Forces and potentials from energy bounds for ¹Σ⁺ and ³Σ⁺ in BLiH⁷⁺ (line with spacings R and 3R/2, R = 0.8 bohr)

Two electrons move in the continuum around fixed nuclei: B, H and Li lie on a line in that order, with spacings R and 3R/2, where R = 0.8. In atomic units Ĥ = h₁ + h₂ + 1/r₁₂, with h = −∇²/2 − 5/r_B − 1/r_H − 3/r_Li. Energies omit the nuclear repulsion, 5/0.8 + 3/1.2 + 15/2 = 16.25. The point group is C∞v, of whose rotations about the z axis only multiples of 45° are used to sort the states. In each of the sectors ¹Σ⁺ (totally symmetric) and ³Σ⁺, the levels are E₀ ≤ E₁ ≤ …, with each multiplet counted once. What does an enclosure of E₀ prove about the exact state?

Bounds are rounded outwards (lower ones and ρ down, upper ones up), and the factor 2λ + 2c − s is rounded up. Relative widths come from the printed numbers.

Certified lower bounds on the levels of h include −15.278 (1σ), −8.050 (2σ), −6.660 (3σ) and −5.015 (4σ). Their sums bound the levels of Ĥ, as the repulsion is positive. Bazley's projection, 1/r₁₂ ≥ (Q r₁₂ Q)⁻¹ with Q spanned by the pairs of 42 orbitals, restores part of it:

sector | some low configurations without repulsion | Bazley's E₀ ≥ | Bazley's E₁ ≥
¹Σ⁺ | (1σ)² −30.556, 1σ 2σ −23.328, 1σ 3σ −21.938 | −27.860 | −22.733
³Σ⁺ | 1σ 2σ −23.328, 1σ 3σ −21.938, 1σ 4σ −20.293 | −22.743 | −20.905

A normalized ψ of K correlated Gaussians has λ = ⟨Ĥ⟩ and r = (Ĥ − λ)ψ. Even with half its kinetic energy, h is certified to stay above −32. So with T the electrons' kinetic energy and any s > 0, Ĥ + c ≥ (T + s)/2 for c = 64 + s/2. Given ρ ≤ E₁ and μ ≥ ⟨r|(Ĥ + c)⁻¹|r⟩, the weighted Temple inequality bounds λ − E₀ by ε = μ(ρ + c)/(ρ − λ). Where Bazley's bound on E₀ is closer, ε is the distance to that. The part χ of ψ orthogonal to the exact state lies above ρ and has ⟨χ|Ĥ − E₀|χ⟩ ≤ ε, so ‖χ‖² ≤ b = ε/(ρ − λ) and ⟨χ|T|χ⟩ ≤ τ = 2ε + (2λ + 2c − s)b. By hydrogen's inequality ⟨χ|1/r|χ⟩ ≤ ‖χ‖‖∇χ‖, its 1/r₁₂ is at most √(bτ), and its Σ1/r over both electrons twice that. For an operator A ≥ 0, √⟨A⟩ obeys the triangle inequality, so the exact mean lies between the two values (√⟨ψ|A|ψ⟩ ± √⟨χ|A|χ⟩)², once the larger is divided by 1 − b. Each step is rounded outwards, with μ covering the rounding of λ, and each ± has one more unit in its last digit for the rounding of the root before it.

¹Σ⁺ has ρ = −22.733, s = 20 and c = 74. Some smaller bases give:

K | λ | μ | ε | b | τ | √(T in ψ) ± √τ | exact T
16 | −27.5807 | 0.00798 | 0.0844 | 0.0175 | 1.45 | 4.68 ± 1.22 | [11, 36]
32 | −27.58405 | 0.000787 | 0.00832 | 0.00172 | 0.142 | 4.681 ± 0.378 | [18.5, 25.7]
64 | −27.584350 | 6.78×10⁻⁵ | 0.000717 | 0.000148 | 0.0123 | 4.681 ± 0.112 | [20.8, 23.0]

At K = 128 (5.6 s), λ = −27.5843750 and μ = 4.36×10⁻⁶. Rounding up, ε = 0.0000461, b = 0.0000461/4.8513750 = 9.51×10⁻⁶, τ = 2·0.0000461 + 72.84·9.51×10⁻⁶ = 0.000785 and √(bτ) = 8.65×10⁻⁵.

A | mean in ψ | its root ± √(bound in χ) | exact mean | relative width
T | 21.91446 | 4.6813 ± 0.0282 | [21.65, 22.18] | 2.4%
1/r₁₂ | 2.800234 | 1.67339 ± 0.00932 | [2.769, 2.832] | 2.2%
Σ1/r_B | 9.33476 | 3.0553 ± 0.0133 | [9.25, 9.42] | 1.8%
Σ1/r_H | 2.58389 | 1.6074 ± 0.0133 | [2.541, 2.627] | 3.3%
Σ1/r_Li | 1.01380 | 1.0069 ± 0.0133 | [0.987, 1.041] | 5.3%

³Σ⁺ has ρ = −20.905, s = 20 and c = 74. Some smaller bases give:

K | λ | μ | ε | b | τ | √(T in ψ) ± √τ | exact T
32 | −22.724 | 0.00578 | 0.019 | 0.0105 | 0.905 | 4.082 ± 0.953 | [9, 26]
64 | −22.7271 | 0.000620 | 0.0159 | 0.00873 | 0.753 | 4.081 ± 0.869 | [10, 25]
128 | −22.72735 | 4.36×10⁻⁵ | 0.00128 | 0.000703 | 0.0606 | 4.081 ± 0.248 | [14.6, 18.8]

At K = 256 (20 s), λ = −22.727365 and μ = 5.25×10⁻⁶. Rounding up, ε = 0.000153, b = 0.000153/1.822365 = 8.40×10⁻⁵, τ = 2·0.000153 + 82.55·8.40×10⁻⁵ = 0.00725 and √(bτ) = 0.000781.

A | mean in ψ | its root ± √(bound in χ) | exact mean | relative width
T | 16.65799 | 4.0814 ± 0.0853 | [15.9, 17.4] | 9.0%
1/r₁₂ | 0.56470 | 0.7515 ± 0.0281 | [0.523, 0.608] | 15%
Σ1/r_B | 5.56075 | 2.3581 ± 0.0397 | [5.37, 5.75] | 6.8%
Σ1/r_H | 2.27527 | 1.5084 ± 0.0397 | [2.15, 2.40] | 11%
Σ1/r_Li | 3.29034 | 1.8139 ± 0.0397 | [3.14, 3.44] | 9.1%

The total energy E is E₀ ∈ [λ − ε, λ] plus the centres' own 16.25. The virial theorem gives the force on a uniform stretch, −R dE/dR = E + ⟨T⟩:

state | E | E + ⟨T⟩ | dE/dR | the frame tends to
¹Σ⁺ | [−11.3345, −11.3343] | [10.3155, 10.8457] | [−13.56, −12.89] | expand
³Σ⁺ | [−6.4776, −6.4773] | [9.4224, 10.9227] | [−13.7, −11.7] | expand

The exact means are ordered as follows.
T: ³Σ⁺ < ¹Σ⁺
1/r₁₂: ³Σ⁺ < ¹Σ⁺
Σ1/r_B: ³Σ⁺ < ¹Σ⁺
Σ1/r_H: ³Σ⁺ < ¹Σ⁺
Σ1/r_Li: ¹Σ⁺ < ³Σ⁺